Moment bounds for a ligand-centred triangle of three spin-1 ions

The cluster has eight orbitals and 10 electrons, with model parameters in eV:
- ions A, B and C: orbitals d₁ and d₂ at ε = −5.4; U = 5, J = 0.8
- ligand L: orbitals x and y at ε = −8; U = 4, J = 0.8
Each atom has Σ εᵢnᵢ + U Σ nᵢ↑nᵢ↓, plus Kanamori's (U − 5J/2)nᵢnⱼ − 2J Sᵢ·Sⱼ + J(c†ᵢ↑c†ᵢ↓cⱼ↓cⱼ↑ + h.c.) for each pair of its orbitals. The hopping −t Σσ (c†ᵢσ cⱼσ + h.c.) has t = 1.5 for A(d₁)–L(x); t = −0.75 for B(d₁)–L(x) and C(d₁)–L(x); t = 1.3 for B(d₁)–L(y); t = −1.3 for C(d₁)–L(y).

E(S) is this finite model's lowest energy with total spin S, measured from −40.6 eV, the rounded minimum without hopping. Do high-degree operators on single atoms or bilinears between atoms give the better lower bound?

Bounds are rounded outwards (lower ones down, upper ones up). Gaps and percentages come from the printed numbers.

Writing n(s) for n electrons with spin s, the interacting atoms have these lowest energies at and near their fillings:
- A, B and C: 1(1/2) at −5.4; 2(0) at −6.6; 2(1) at −8.2; 3(1/2) at −5.2
- L: 2(0) at −12.8; 2(1) at −14.4; 3(1/2) at −16; 4(0) at −16

Without hopping, a lowest state has 2(1) on A, 2(1) on B, 2(1) on C and 4(0) on L, at −8.2 − 8.2 − 8.2 − 16. With it, numerical eigenvectors give E(0) ≤ −1.8375, E(1) ≤ −1.8175, E(2) ≤ −1.7749 and E(3) ≤ −1.6999. For certified lower bounds we minimize ⟨H⟩ over symmetric moments that make ⟨X†Y⟩ positive semidefinite for X and Y in one list for the whole cluster, in a state annihilated by Σnᵢ − 10, by the total Sᶻ − S and S⁺, and by operators that lead to an impossible sector. The list always has 1, c, c† and the bilinears within each atom.

One route adds the bilinears between atoms, which gives the D, Q and G conditions. The other makes each interacting atom's density matrix positive, and adds the spin-½ parts of its cubic operators c†cc and quintic ones c†c†ccc, with adjoints, in which just one orbital, a hopping one, appears an odd number of times. For example, with A's orbitals numbered in order, the commutator of c₁↑ with that atom's energy is −5.4c₁↑ + 5n₁↓c₁↑ + 2.6n₂↑c₁↑ + 3.4n₂↓c₁↑ − 0.8S⁻₂c₁↓ + 0.8c†₁↓c₂↓c₂↑. Spin dressing adds Sᶻc↑ + S⁻c↓, with an ion's spin and another atom's hopping electron.

constraints | moments for each S | seconds | E(0) ≥ | E(1) ≥ | E(2) ≥ | gap/|E(0)|
atomic density matrices | 143, 286, 286 | 0.8 | −3.367 | −3.210 | −2.541 | 83%
those + cubic | 359, 718, 718 | 2.1 | −2.096 | −2.080 | −2.023 | 14%
those + cubic + quintic | 863, 1726, 1726 | 11 | −2.088 | −2.073 | −2.000 | 14%
DQG | 340, 822, 822 | 2.8 | −1.8815 | −1.8546 | −1.7829 | 2.4%
DQG + atomic density matrices | 353, 844, 844 | 5.3 | −1.8813 | −1.8543 | −1.7829 | 2.4%
both routes | 1001, 2140, 2140 | 26 | −1.8757 | −1.8495 | −1.7827 | 2.1%
both + spin dressing | 1376, 2941, 2941 | 58 | −1.8658 | −1.8445 | −1.7824 | 1.5%

For the singlet, which hopping takes down to −1.84 eV, the atomic route leaves 5.7 times the gap that DQG does. The trial states put the triplet 20 meV above the singlet, but the best bracket on E(1) is 27 meV wide, so the table doesn't prove that order. These are some uncertified optimal moments for S = 0, each rounded on its own, where a hop is Σσ (c†c + h.c.).

mean of | first row | with cubic | DQG | last row | trial state, symmetrized
electrons in A(d₁) | 1.000 | 1.068 | 1.138 | 1.136 | 1.131
electrons in A(d₂) | 1.333 | 1.099 | 1.002 | 1.002 | 1.000
electrons in B(d₁) | 1.000 | 1.067 | 1.138 | 1.136 | 1.131
electrons in B(d₂) | 1.333 | 1.100 | 1.002 | 1.002 | 1.000
electrons in C(d₁) | 1.000 | 1.067 | 1.138 | 1.136 | 1.131
electrons in C(d₂) | 1.333 | 1.100 | 1.002 | 1.002 | 1.000
electrons in L(x) | 1.500 | 1.749 | 1.789 | 1.794 | 1.804
electrons in L(y) | 1.500 | 1.749 | 1.789 | 1.794 | 1.804
spin squared on A | 1.584 | 1.744 | 1.808 | 1.813 | 1.825
spin squared on B | 1.583 | 1.743 | 1.808 | 1.813 | 1.825
spin squared on C | 1.583 | 1.743 | 1.808 | 1.813 | 1.825
hop A(d₁)–L(x) | 1.414 | 0.841 | 0.730 | 0.725 | 0.707
hop B(d₁)–L(x) | −0.707 | −0.420 | −0.365 | −0.362 | −0.353
hop B(d₁)–L(y) | 1.225 | 0.729 | 0.633 | 0.628 | 0.613
hop C(d₁)–L(x) | −0.707 | −0.420 | −0.365 | −0.362 | −0.353
spin product of A and B | −0.667 | −0.806 | −0.853 | −0.857 | −0.866

Scaling every hopping changes the comparison as follows.

S | factor | E(S) ≤ | with cubic | gap | DQG | gap
0 | 0.25 | −0.13791 | −0.1412 | 2.4% | −0.13838 | 0.34%
0 | 0.5 | −0.5242 | −0.5638 | 7.6% | −0.5302 | 1.1%
0 | 2 | −6.0406 | −6.877 | 14% | −6.389 | 5.8%
0 | 4 | −18.9629 | −19.677 | 3.8% | −19.255 | 1.5%
1 | 0.25 | −0.13775 | −0.1410 | 2.4% | −0.13812 | 0.27%
1 | 0.5 | −0.5221 | −0.5614 | 7.5% | −0.5268 | 0.90%
1 | 2 | −5.9457 | −6.826 | 15% | −6.264 | 5.4%
1 | 4 | −18.9201 | −19.528 | 3.2% | −19.074 | 0.81%
2 | 0.25 | −0.13744 | −0.1404 | 2.2% | −0.13755 | 0.080%
2 | 0.5 | −0.5178 | −0.5525 | 6.7% | −0.5191 | 0.25%
2 | 2 | −5.5284 | −6.284 | 14% | −5.5515 | 0.42%
2 | 4 | −15.4550 | −16.398 | 6.1% | −15.4729 | 0.12%